Magnetization steps of spins 5/2 on a tetrahedron with a dangling site on each vertex

All 8 sites have spin s = 5/2. H = Σ J Sᵢ·Sⱼ over 10 bonds:
J = 1 on 1–2, 1–3, 1–4, 1–5, 2–3, 2–4, 2–6, 3–4, 3–7, 4–8
Bound the lowest energy E(S) of each total spin. With M the total Sᶻ, which M are provably the ground state's in H − hM?

Bounds on E(S) are rounded outwards (lower ones down, upper ones up), and the largest ε is rounded up. Gaps, steps and percentages come from the printed numbers.

The polarized state has E(20) = 10×6.25 = 62.5. A magnon Σ uᵢS⁻ᵢ lowers this by ε if εuᵢ = Σⱼ J sⱼ(uᵢ − uⱼ). Here Σⱼ J sⱼ is 10 on {1,2,3,4} and 2.5 on {5,6,7,8}, which leads to ε(ε − 5)(ε² − 15ε + 25)³ = 0. The largest ε is the top root of ε² − 15ε + 25, just under 13.0902 (3-fold). With each spin split into 2s spins 1/2, magnons are bosons whose hard cores and SᶻSᶻ repulsion (J > 0) only raise the energy, so E(20 − k) ≥ 62.5 − 13.0902k, and ε is the saturation field.

For S = 16, split H − 10M into solvable pieces, whose minima add up to a lower bound. S(A) sums the spins on the sites A, and a ⊗ b → c gives the sizes of two spins and of their sum. M′ is a piece's own M:
  S₁·S₅ − 4M′ is least at 5/2 ⊗ 5/2 → 3: −2.75 − 4×3 = −14.75; likewise S₂·S₆, S₃·S₇ and S₄·S₈
  0.5 S(1,2,3,4)² − 6M′ is least at spin 5: 0.5×30 − 6×5 = −15
The pieces' fields total 6 + 4 = 10 on 1, 2, 3, 4; 4 on 5, 6, 7, 8. The field missing on single spins costs at most 4×6×(5/2) = 60. Subtract the squares' s(s+1) terms, 17.5. The sum is −4×14.75 − 15 − 60 − 17.5 = −151.5, so at M = S, E(S) ≥ −151.5 + 10S.

A moment bound minimizes ⟨H⟩ requiring only ⟨O†O⟩ ≥ 0 for spin polynomials O of a given degree (at degree 3, scalars and vectors on connected sites), and that S² acts as S(S+1) in the moments used. From degree 2 it also uses two facts about a sector's lowest state: ⟨[H, Sᵢ·Sⱼ×Sₖ]⟩ = 0, and ⟨[O, [H, O]]⟩ ≥ 0 for O = Σ c Sᵢ·Sⱼ. At S = 16 the sizes are 4 (<0.1 s), 36 (<0.1 s) and 94 (0.1 s) moments. Certified bounds on E(S), with the pieces retuned for each S:
S | multiplets | magnons ≥ | pieces ≥ | degree 1 ≥ | degree 2 ≥ | degree 3 ≥ | trial ≤
19 | 7 | 49.40 | 47.50 | 31.35 | 49.31 | 49.40 | 49.41
18 | 28 | 36.31 | 33.50 | 20.36 | 37.09 | 37.19 | 37.21
17 | 84 | 23.22 | 20.50 | 10.32 | 25.83 | 25.89 | 26.04
16 | 210 | 10.13 | 8.50 | 1.21 | 15.51 | 15.60 | 15.73
15 | 462 | −2.96 | −1.50 | −7.00 | 6.13 | 6.26 | 6.49
14 | 916 | −16.05 | −10.50 | −14.33 | −2.33 | −2.16 | −1.91
13 | 1660 | −29.14 | −18.50 | −20.80 | −9.89 | −9.66 | −9.33
12 | 2779 | −42.23 | −25.50 | −26.47 | −16.58 | −16.28 | −15.96
11 | 4333 | −55.32 | −30.50 | −31.38 | −22.43 | −22.06 | −21.61
10 | 6328 | −68.41 | −34.50 | −35.60 | −27.48 | −27.04 | −26.56
9 | 8680 | −81.50 | −37.50 | −39.18 | −31.77 | −31.28 | −30.70
8 | 11,200 | −94.59 | −40.50 | −42.21 | −35.38 | −34.85 | −34.31
7 | 13,600 | −107.68 | −42.50 | −44.74 | −38.36 | −37.83 | −37.16
6 | 15,520 | −120.77 | −44.50 | −46.83 | −40.81 | −40.29 | −39.66
5 | 16,576 | −133.86 | −46.50 | −48.54 | −42.78 | −42.30 | −41.59
4 | 16,429 | −146.95 | −48.50 | −49.91 | −44.34 | −43.90 | −43.35
3 | 14,875 | −160.04 | −49.50 | −50.97 | −45.55 | −45.14 | −44.47
2 | 11,900 | −173.13 | −50.50 | −51.75 | −46.43 | −46.05 | −45.52
1 | 7700 | −186.22 | −51.50 | −52.25 | −47.00 | −46.61 | −46.09
0 | 2666 | −199.31 | −52.50 | −52.51 | −47.27 | −46.84 | −46.75

Relative to the spectrum's width, about 62.5 + 46.75 = 109.25, the worst gaps to the trial energies are 140% for magnons (at S = 0), 8.7% for pieces (at S = 12), 17% for degree 1 (at S = 19), 1.1% for degree 2 (at S = 7) and 0.65% for degree 3 (at S = 5).

M = S is lowest wherever its trial energy − hS is below the lower bound − hS′ of every other spin S′. That proves these steps below saturation:
  M = 0 between h = 0 and −46.61 + 46.75 = 0.14
  M = 12 between h = −15.96 + 22.06 = 6.1 and −9.66 + 15.96 = 6.3
  M = 13 between h = −9.33 + 16.28 = 6.95 and −2.16 + 9.33 = 7.17
  M = 14 between h = −1.91 + 9.66 = 7.75 and 6.26 + 1.91 = 8.17
  M = 15 between h = 6.49 + 2.16 = 8.65 and 15.6 − 6.49 = 9.11
  M = 16 between h = 15.73 − 6.26 = 9.47 and 25.89 − 15.73 = 10.16
  M = 17 between h = 26.04 − 15.6 = 10.44 and 37.19 − 26.04 = 11.15
  M = 18 between h = 37.21 − 25.89 = 11.32 and 49.4 − 37.21 = 12.19
  M = 19 between h = 49.41 − 37.19 = 12.22 and 62.5 − 49.41 = 13.09
The widest of these, at 9/10 of the full M, spans 6.6% of the saturation field. The table leaves M = 1, 2, 3, 4, 5, 6, 7, 8, 9, 10 and 11 undecided.